The 1sσ level of Li²⁺ beside an antiproton at R = 3 bohr

An electron in ℝ³ has H = −½Δ − 3/r_A + 1/r_B in atomic units, with A and B fixed 3 apart. In ξ = (r_A+r_B)/3 and η = (r_B−r_A)/3, 1sσ has axial angular momentum m = 0, no node in ξ and no node in η. We enclose the 1sσ eigenvalue E.

Bounds are rounded outwards (lower ones down, upper ones up). Gaps and percentages come from the printed numbers, unless stated otherwise.

At R = 0 the level is the 1s state of charge 2, at −2. At large R, 1sσ becomes A's n = 1 parabolic state with n₁ = 0, n₂ = 0, at −9/2. The multipole series −9/2 + 1/R estimates −4.16667, without proof.

With E = −(2/9)p², 2r_Ar_B(H−E) splits into
X = −∂(ξ²−1)∂ + p²(ξ²−1) − 6ξ on ξ > 1 and Y = −∂(1−η²)∂ + p²(1−η²) − 12η on |η| < 1.
Let α be X's lowest eigenvalue, and β Y's lowest. Both grow with p, and they cancel at the p of 1sσ. So any p and λ with α ≥ λ ≥ −β prove E ≥ −(2/9)p², and the reverse inequalities prove the reverse.

For a lower bound take p = 4.35 and λ = 2.95, and put ν = 6/2p = 20/29 and x = 8.7(ξ−1). Expand in Laguerre functions, f = e^(−x/2) Σ cₖLₖ(x). X is the diagonal 17.4(k+1/2) − ν(ν−1) − 6, plus D†D with D = x d/dx + x/2 + 9/29. D†D is a sum of squares that link neighbouring k. Dropping the squares that reach k ≥ 2 can only lower X − 2.95. It leaves a diagonal tail ≥ 34.7 and this form, exact in the proof and rounded here:
−0.03597c₀² + 17.36c₁² + (−0.3103c₀ + c₁)².
Gaussian elimination, here and below on the exact form, gives the pivots 0.0603 (c₀), 16.8 (c₁). Each negative one counts an eigenvalue under λ, and with no negative pivot, α ≥ 2.95.

On series Σ (2l+1)uₗPₗ(η) of Legendre polynomials, Y + 2.95 has the form Σ [(2l+1)(l²+l−9.05)uₗ² + 12(l+1)(uₗ−uₗ₊₁)² + 18.9225(l+1)(l+2)(uₗ−uₗ₊₂)²/(2l+3)]. Dropping the squares that reach l ≥ 8 leaves a tail ≥ 62.95 and this symmetric 8×8 band matrix:
l | diagonal | to l+1 | to l+2 | pivot
0 | 15.57 | −12 | −12.62 | 15.6
1 | 37.56 | −24 | −22.71 | 28.3
2 | 89.80 | −36 | −32.44 | 39.4
3 | 169.4 | −48 | −42.05 | 50.3
4 | 290.6 | −60 | −51.61 | 65.3
5 | 465.6 | −72 | −61.13 | 115
6 | 636.0 | −84 | – | 295
7 | 849.4 | – | – | 703
With no negative pivot, β ≥ −2.95 and E ≥ −(2/9)(4.35)² ≥ −4.205.

For an upper bound keep every square, but set the coefficients with k ≥ 2 or l ≥ 8 to zero, which can only raise α and β. At p = 4.32, λ = 2.95 and ν = 25/36, X − 2.95 gives
−0.09781c₀² + 17.18c₁² + (−0.3056c₀ + c₁)² + (−1.306c₁)²,
which is about −0.0044 at (c₀, c₁) = (1, 0), so α < 2.95. Y + 2.95 gives Σ [(2l+1)(l²+l−9.05)uₗ² + 12(l+1)(uₗ−uₗ₊₁)² + 18.6624(l+1)(l+2)(uₗ−uₗ₊₂)²/(2l+3)], which is about −20 at (u₀, u₁, u₂, u₃, u₄, u₅, u₆, u₇) = (28, 22, 14, 7, 3, 1, 0, 0). So β < −2.95 and E < −4.147.

Keeping N Laguerre and L Legendre terms, and tuning p, gives these bounds on E. The spreads are the distances between the two bounds on α, and on β, at the true p.
N | L | α spread | β spread | lower | upper | gap/(−E) | time
0 | 0 | – | – | −17.6 | none | – | 5 ms
2 | 2 | 0.0004 | 14 | −14.2 | −2.2 | 288% | 9 ms
2 | 4 | 0.0004 | 3 | −6.74 | −3.87 | 69% | 9 ms
2 | 6 | 0.0004 | 0.2 | −4.27 | −4.15 | 2.9% | 8 ms
2 | 8 | 0.0004 | 0.003 | −4.1686 | −4.1668 | 0.043% | 10 ms
3 | 10 | 5×10⁻⁶ | 2×10⁻⁵ | −4.167032 | −4.167020 | 0.00029% | 9 ms
4 | 12 | 1×10⁻⁷ | 4×10⁻⁸ | −4.167021296 | −4.167021223 | 1.8×10⁻⁶% | 7 ms
The first row, with no squares, solves 2p + 3/p − 9/p² = 18. With long cuts but one whole group of squares omitted, the bound is −9.52 without p²(1−η²) (128% too low), −4.88 without 12(1−η) (17% too low) and −4.214 without D†D (1.1% too low). The estimate −4.16667 was 0.0084% too high.

Uncertified, the eigenfunctions of X and Y for 1sσ have ⟨ξ⟩ = 1.112, ⟨ξ²⟩ = 1.249, ⟨η⟩ = 0.890 and ⟨η²⟩ = 0.804. So ⟨1/r_A⟩ = (2/3)(1.112 + 0.890)/(1.249 − 0.804) = 3.00, ⟨1/r_B⟩ = (2/3)(1.112 − 0.890)/(1.249 − 0.804) = 0.333. Their unrounded values give ⟨−½Δ⟩ = 4.50 and, by the virial theorem, dE/dR = −0.11.

Changing B's charge at R = 3, cuts that reach a gap of 0.01% before rounding give:
Z_B | p | N | L | E
0 | 4.5 | 1 | 9 | [−4.5002, −4.4999]
−0.25 | 4.5 | 2 | 9 | [−4.4169, −4.4166]
−0.5 | 4.4 | 2 | 9 | [−4.3336, −4.3334]
−0.75 | 4.4 | 2 | 9 | [−4.2505, −4.2501]
−1 | 4.3 | 2 | 9 | [−4.1674, −4.1669]
−1.25 | 4.3 | 3 | 9 | [−4.0841, −4.0838]
−1.5 | 4.2 | 3 | 9 | [−4.0010, −4.0007]
The lowest m = 0 level is concave in Z_B, with slope −⟨1/r_B⟩, so the chords beside −1 prove 0.331 ≤ ⟨1/r_B⟩ ≤ 0.335.